Temple–Kato bounds from the top down for a hindered plane rotor

(a) A plane rotor has H = −d²/dθ² + V with V = (1/2) cos θ + (1/5) cos 2θ, on 2π-periodic functions and in units of its rotational constant. E₀ < E₁ < … are its levels among states even in θ. Starting from a crude lower bound on E₂, enclose E₁ and then E₀.
(b) As in (a), with V = (1/2) cos θ + (1/2) cos 2θ.

Bounds are rounded outwards (lower ones down, upper ones up), and energy variances are rounded up. Gaps and percentages come from the rounded numbers as printed.

(a) With c = cos θ ∈ [−1, 1], V = 2c²/5 + c/2 − 1/5.

Without V, level n is n². Since
  V + 3/8 = 2c²/5 + c/2 + 7/40 = (2/5)(c + 5/8)² + 3/160 ≥ 0
min–max gives E₂ ≥ 4 − 3/8 = 29/8.

Write η for a state's mean energy and σ² for its variance. For χ = 3/10 + c − c²/5, (H − 1)χ = −2c⁴/25 + 3c³/10 + 3c²/50 − c/20 + 1/25. Averaging over the normalized measure, ⟨cⁿ⁺²⟩/⟨cⁿ⟩ = (n + 1)/(n + 2) and odd moments vanish, so ⟨c²⟩ = 1/2, ⟨c⁴⟩ = 3/8, ⟨c⁶⟩ = 5/16 and ⟨c⁸⟩ = 35/128. Then
  ‖χ‖² = ⟨c⁴/25 − 2c³/5 + 22c²/25 + 3c/5 + 9/100⟩ = 3/200 + 11/25 + 9/100 = 109/200
  (χ, (H − 1)χ) = ⟨2c⁶/125 − 7c⁵/50 + 33c⁴/125 + 4c³/25 − c²/25 + c/40 + 3/250⟩ = 1/200 + 99/1000 − 1/50 + 3/250 = 12/125
  ‖(H − 1)χ‖² = ⟨4c⁸/625 − 6c⁷/125 + 201c⁶/2500 + 11c⁵/250 − 41c⁴/1250 + 9c³/500 + 73c²/10000 − c/250 + 1/625⟩ = 7/4000 + 201/8000 − 123/10000 + 73/20000 + 1/625 = 793/40000
so η₁ = 1 + (12/125)/(109/200) = 641/545 and σ₁² = (793/40000)/(109/200) − (96/545)² < 0.00535. As (H − E₁)(H − 29/8) ≥ 0, E₁ ≥ 641/545 − 0.00535/(29/8 − 641/545) > 1.17396.

Now E₁ ≥ 7/6 serves in Temple's inequality for the lowest level. For ψ = 1 − 3c/8 − c²/16, Hψ = −c⁴/40 − 29c³/160 − c²/40 + c/5 − 3/40. With the same moments,
  ‖ψ‖² = ⟨c⁴/256 + 3c³/64 + c²/64 − 3c/4 + 1⟩ = 3/2048 + 1/128 + 1 = 2067/2048
  (ψ, Hψ) = ⟨c⁶/640 + 53c⁵/2560 + 57c⁴/1280 − 59c³/320 − 61c²/640 + 73c/320 − 3/40⟩ = 1/2048 + 171/10240 − 61/1280 − 3/40 = −27/256
  ‖Hψ‖² = ⟨c⁸/1600 + 29c⁷/3200 + 873c⁶/25600 − 3c⁵/3200 − 109c⁴/1600 + 11c³/640 + 7c²/160 − 3c/100 + 9/1600⟩ = 7/40960 + 873/81920 − 327/12800 + 7/320 + 9/1600 = 1047/81920
so η = (−27/256)/(2067/2048) = −72/689 and σ² = (1047/81920)/(2067/2048) − (72/689)² < 0.00175. Thus E₀ ≥ −72/689 − 0.00175/(7/6 + 72/689) > −0.10588.

Since E₀ ≤ −72/689, also (H + 72/689)(H − E₁) ≥ 0, and χ gives Kato's E₁ ≤ 641/545 + 0.00535/(641/545 + 72/689) < 1.18033.

So −0.10588 ≤ E₀ ≤ −0.10449, a gap of 0.55% of the zero-point energy (0.251). Numerically (uncertified) E₀ ≈ −0.104999. On the same scale the lower bound misses it by 0.35%, and the upper by 0.20%. The interval 1.17396 ≤ E₁ ≤ 1.18033, around the numerical 1.175503, is 0.50% of the numerical spacing.

(b) With c = cos θ ∈ [−1, 1], V = c² + c/2 − 1/2.

Without V, level n is n². Since
  V + 9/16 = c² + c/2 + 1/16 = (c + 1/4)² ≥ 0
min–max gives E₂ ≥ 4 − 9/16 = 55/16 > 10/3.

For χ = 1/3 + c − c²/3, (H − 1)χ = −c⁴/3 + 5c³/6 − c/3 + 1/6. Averaging over the normalized measure, ⟨cⁿ⁺²⟩/⟨cⁿ⟩ = (n + 1)/(n + 2) and odd moments vanish, so ⟨c²⟩ = 1/2, ⟨c⁴⟩ = 3/8, ⟨c⁶⟩ = 5/16 and ⟨c⁸⟩ = 35/128. Then
  ‖χ‖² = ⟨c⁴/9 − 2c³/3 + 7c²/9 + 2c/3 + 1/9⟩ = 1/24 + 7/18 + 1/9 = 13/24
  (χ, (H − 1)χ) = ⟨c⁶/9 − 11c⁵/18 + 13c⁴/18 + 7c³/18 − 7c²/18 + c/18 + 1/18⟩ = 5/144 + 13/48 − 7/36 + 1/18 = 1/6
  ‖(H − 1)χ‖² = ⟨c⁸/9 − 5c⁷/9 + 25c⁶/36 + 2c⁵/9 − 2c⁴/3 + 5c³/18 + c²/9 − c/9 + 1/36⟩ = 35/1152 + 125/576 − 1/4 + 1/18 + 1/36 = 31/384
so η₁ = 1 + (1/6)/(13/24) = 17/13 and σ₁² = (31/384)/(13/24) − (4/13)² = 147/2704. As (H − E₁)(H − 10/3) ≥ 0, E₁ ≥ 17/13 − (147/2704)/(10/3 − 17/13) = 1619/1264 > 1.2808.

Now E₁ ≥ 5/4 serves in Temple's inequality for the lowest level. For ψ = 1 − c/3 − c²/6, Hψ = −c⁴/6 − 5c³/12 + c²/4 + c/3 − 1/6. With the same moments,
  ‖ψ‖² = ⟨c⁴/36 + c³/9 − 2c²/9 − 2c/3 + 1⟩ = 1/96 − 1/9 + 1 = 259/288
  (ψ, Hψ) = ⟨c⁶/36 + c⁵/8 − 5c⁴/72 − 5c³/9 + c²/6 + 7c/18 − 1/6⟩ = 5/576 − 5/192 + 1/12 − 1/6 = −29/288
  ‖Hψ‖² = ⟨c⁸/36 + 5c⁷/36 + 13c⁶/144 − 23c⁵/72 − 23c⁴/144 + 11c³/36 + c²/36 − c/9 + 1/36⟩ = 35/4608 + 65/2304 − 23/384 + 1/72 + 1/36 = 9/512
so η = (−29/288)/(259/288) = −29/259 and σ² = (9/512)/(259/288) − (29/259)² < 0.00701. Thus E₀ ≥ −29/259 − 0.00701/(5/4 + 29/259) > −0.1172.

Since E₀ ≤ −29/259, also (H + 29/259)(H − E₁) ≥ 0, and χ gives Kato's E₁ ≤ 17/13 + (147/2704)/(17/13 + 29/259) < 1.3460.

So −0.1172 ≤ E₀ ≤ −0.1119, a gap of 1.2% of the zero-point energy (0.450). Numerically (uncertified) E₀ ≈ −0.11292. On the same scale the lower bound misses it by 0.95%, and the upper by 0.23%. The interval 1.2808 ≤ E₁ ≤ 1.3460, around the numerical 1.29716, is 4.6% of the numerical spacing.